Chiral two-photon Rabi model with a Stark term: fifth level of a sector

A doublet (σz = ±1, σ₊ = σ₋† = |↑⟩⟨↓|) couples to untruncated oscillators a and b. In units of a's quantum,
H = a†a + b†b + 2.5σz + 0.25σz a†a + 0.1(a²σ₊ + a†²σ₋) + 0.1(b†²σ₊ + b²σ₋).
Enclose the fifth-lowest eigenvalue E among the states that H connects to |0,0,↑⟩ (no quanta in a, none in b).

Bounds are rounded outwards (lower ones down, upper ones up). Gaps and percentage errors come from the printed numbers.

b²σ₋ annihilates |0,0,↑⟩, and a†²σ₋ and b†²σ₊ alternately generate |0,0,↑⟩, |2,0,↓⟩, |2,2,↑⟩, |4,2,↓⟩, |4,4,↑⟩, …. In this chain d(n) = ⟨n|H|n⟩ and β(n) = ⟨n−1|H|n⟩², counting sites from 0.
|2j,2j,↑⟩: d(2j) = 2j + 2j + 2.5 + 0.25(2j) = 4.5j + 2.5, β(2j) = 0.01(2j)(2j−1).
|2j+2,2j,↓⟩: d(2j+1) = (2j+2) + 2j − 2.5 − 0.25(2j+2) = 3.5j − 1, β(2j+1) = 0.01(2j+2)(2j+1).
Thus d = 2.5, −1, 7, 2.5, 11.5, 6, 16, 9.5, … and β = 0, 0.02, 0.02, 0.12, 0.12, 0.3, 0.3, 0.56, ….

For any weight q > 0, a link can lower the energy by at most qψ(n)² + (β/q)ψ(n−1)², by a completed square. So H ≥ diag R, with R(n) = d(n) − q(n) − β(n+1)/q(n+1) and q(0) = 0. For the tail, q(2j) = 1.25(2j) and q(2j+1) = 0.25(2j+2) give
R(2j) = 4.5j + 2.5 − 1.25(2j) − 0.04(2j+1) = 1.92j + 2.46,
R(2j+1) = 3.5j − 1 − 0.25(2j+2) − 0.008(2j+1) = 2.984j − 1.508.
Beyond site 7, R(n) ≥ R(8) = 10.14 ≥ x = 7.028, so there the pivots of H − x, eliminated inwards by p(n) = d(n) − x − β(n+1)/p(n+1), are at least q(n). From q(8) = 10, rounding down:
p(7): 2.472 − 0.56/10 → 2.416
p(6): 8.972 − 0.56/2.416 → 8.74
p(5): −1.028 − 0.3/8.74 → −1.063
p(4): 4.472 + 0.3/1.063 → 4.754
p(3): −4.528 − 0.12/4.754 → −4.554
p(2): −0.028 + 0.12/4.554 → −0.002
p(1): −8.028 + 0.02/0.002 → 1.972
p(0): −4.528 − 0.02/1.972 → −4.539
With four negative pivots, Sylvester's law of inertia allows at most four levels below x, so E ≥ 7.028.

Cutting the chain after site 7 can only raise each level (Ritz). At x = 7.03, rounding up:
p(7): 2.47 → 2.47
p(6): 8.97 − 0.56/2.47 → 8.744
p(5): −1.03 − 0.3/8.744 → −1.064
p(4): 4.47 + 0.3/1.064 → 4.752
p(3): −4.53 − 0.12/4.752 → −4.555
p(2): −0.03 + 0.12/4.555 → −0.003
p(1): −8.03 + 0.02/0.003 → −1.363
p(0): −4.53 + 0.02/1.363 → −4.515
Five are negative, so E < 7.03.

Likewise, with more digits and enough sites to converge, for levels 1 to 6:
level | uncoupled | lower | upper
1 | −1 | −1.0083 | −1.0082
2 | 2.5 | 2.4601 | 2.4602
3 | 2.5 | 2.5057 | 2.5058
4 | 6 | 5.9163 | 5.9164
5 | 7 | 7.0288 | 7.0289
6 | 9.5 | 9.3652 | 9.3653
Levels 2 and 3 stay at least 0.0455 apart.

Levels 4 to 6 have the mean spacing D ≈ 1.72. Each row is a separate certificate, whose pivots keep more digits than the worked ones.
last site kept | lower (pivots) | upper (chain cut there) | gap/D | time
4 | 4.46 (tail) | 11.52 | 4.1 | 3 ms
5 | 7.02884229 | 7.02884264 | 2.0e-7 | 3 ms
6 | 7.0288423416 | 7.0288423505 | 5.2e-9 | 3 ms
7 | 7.0288423432 | 7.0288423434 | 1.2e-10 | 4 ms
(tail): set by the least R further out.

The uncertified eigenvector's largest weight is 99% on |2,2,↑⟩, with ⟨a†a⟩ ≈ 2.01, ⟨b†b⟩ ≈ 2.00 and ⟨σz⟩ ≈ 0.988. Second-order perturbation theory about site 2 gives 7 + 0.02/8 + 0.12/4.5 ≈ 7.02917, which is too high by 0.019% of D.